28 particles with the Coulomb repulsion 1/r in a periodic 2D cell

28 identical classical particles lie in a periodic cell of area 28, which is a 60° rhombus. They and their images interact by v(r) = 1/r, in a uniform neutralizing background. Enclose e₀, the least value of the energy per particle e.

Bounds, including the one on the difference from the infinite crystal, are rounded outwards (lower ones down, upper ones up) after allowing for numerical error, which can move even a round value. Gaps come from the printed bounds.

The edges are 5.686, 5.686, and the wave exp(2πik·x) with indices (n₁ n₂) has k² = q/24.249, where q = n₁² + n₂² − n₁n₂. Take Ewald's split v = s + w with s = erfc(√π r)/r, and let a hat denote the Fourier transform. Then e = b + ½ Σ s(r) + ½ Σ m ŵ(k). The first sum is over a particle's partners and images, averaged over particles, and the second over k ≠ 0, with m = |Σ exp(2πik·x)|²/784. The constant is b = [−ŝ(0) − w(0)]/2 = −2. Both sums are nonnegative, so e₀ ≥ −2.0001.

A Bravais lattice fits if its reciprocal basis has integer indices with determinant ±28. The best found are:
basis | q | first three r (partners) | ½ Σ s | ½ Σ m ŵ | e, at most
(2 6) (6 4) | 28, 28 | 1.075 (6), 1.861 (6), 2.149 (6) | 0.0197421053 | 0.0197421053 | −1.960515789
(1 5) (6 2) | 21, 28 | 0.931 (2), 1.075 (2), 1.422 (4) | 0.02823 | 0.02823 | −1.9435
(5 2) (1 6) | 19, 31 | 0.885 (2), 1.131 (2), 1.407 (2) | 0.0345 | 0.0345 | −1.9310
(4 0) (5 7) | 16, 39 | 0.812 (2), 1.268 (2), 1.332 (2) | 0.05323 | 0.05323 | −1.8935
None of 304 numerical descents beats the first.

Following Delsarte and Yudin, move a function g(x) = Σ g_k cos(2πk·x)/28 from the first sum to the second. Both stay nonnegative if g lies below s summed over images and g_k ≥ −ŵ(k), and the bound rises by [g₀ − g(0)]/2. Linear programs find g, and Taylor bounds on boxes prove the inequality. Gaps are relative to the 0.0395 between b and the upper bound. Unused waves have g_k = 0, so their ½ Σ m ŵ is dropped, which is listed for the best trial on the same scale. The relaxed (dual) optimum can give an unused wave an impossible m ≤ −0.002, and the first with k² < 5.5 is named.
q up to | waves | lower bound | gap | dropped | violated | seconds
7 | 30 | −1.9951 | 88% | 50% | m(3 3) = −0.41 | 0.1
16 | 60 | −1.9824 | 55% | 50% | m(5 3) = −0.20 | 0.3
27 | 96 | −1.9807 | 51% | 50% | m(6 6) = −0.040 | 0.1
52 | 198 | −1.960653 | 0.35% | under 0.1% | m(8 7) = −0.12 | 0.4 (second of two passes)
81 | 300 | −1.96052095 | 0.013% | under 0.1% | – | 0.3 (second of two passes)
121 | 438 | −1.960515852 | 0.00016% | under 0.1% | – | 0.5 (second of two passes)
So −1.960515852 ≤ e₀ ≤ −1.960515789. The smallest gaps also reflect the solver's tolerance, which tightens from row to row.

Some waves of the best certificate, with m averaged over those related by symmetry (uncertified; 0 means zero within the solvers' tolerance):
indices | number | q | k | ŵ | ŵ + g_k | m, relaxed | m, trial
(1 1) | 6 | 1 | 0.203 | 3.01 | 3.05 | 0 | 0
(2 1) | 6 | 3 | 0.352 | 1.07 | 1.10 | 0 | 0
(2 2) | 6 | 4 | 0.406 | 0.760 | 0.771 | 0 | 0
(3 2) | 12 | 7 | 0.537 | 0.331 | 0.324 | 0 | 0
(3 3) | 6 | 9 | 0.609 | 0.208 | 0.193 | 0 | 0
(4 2) | 6 | 12 | 0.703 | 0.111 | 0.0914 | 0 | 0
(4 3) | 12 | 13 | 0.732 | 0.0908 | 0.0701 | 0 | 0
(4 4) | 6 | 16 | 0.812 | 0.0514 | 0.0304 | 0 | 0
(5 3) | 12 | 19 | 0.885 | 0.0299 | 0.0128 | 0 | 0
(5 4) | 12 | 21 | 0.931 | 0.0211 | 0.00540 | 0 | 0
(5 5) | 6 | 25 | 1.015 | 0.0108 | 2.2×10⁻⁶ | 0 | 0
(6 3) | 6 | 27 | 1.055 | 0.00774 | 8.5×10⁻⁷ | 0 | 0
(6 4) | 12 | 28 | 1.075 | 0.00658 | 0 | 0.50 | 0.50
(6 5) | 12 | 31 | 1.131 | 0.00406 | 9.7×10⁻⁷ | 0 | 0
(6 6) | 6 | 36 | 1.218 | 0.00185 | 0.0014 | 0 | 0
(7 4) | 12 | 37 | 1.235 | 0.00159 | 0.00026 | 0 | 0
(7 5) | 12 | 39 | 1.268 | 0.00117 | 0.0013 | 0 | 0

The infinite triangular crystal has e = −1.960515789. The trial matches that, and nothing in this cell is more than 6.3×10⁻⁸ lower.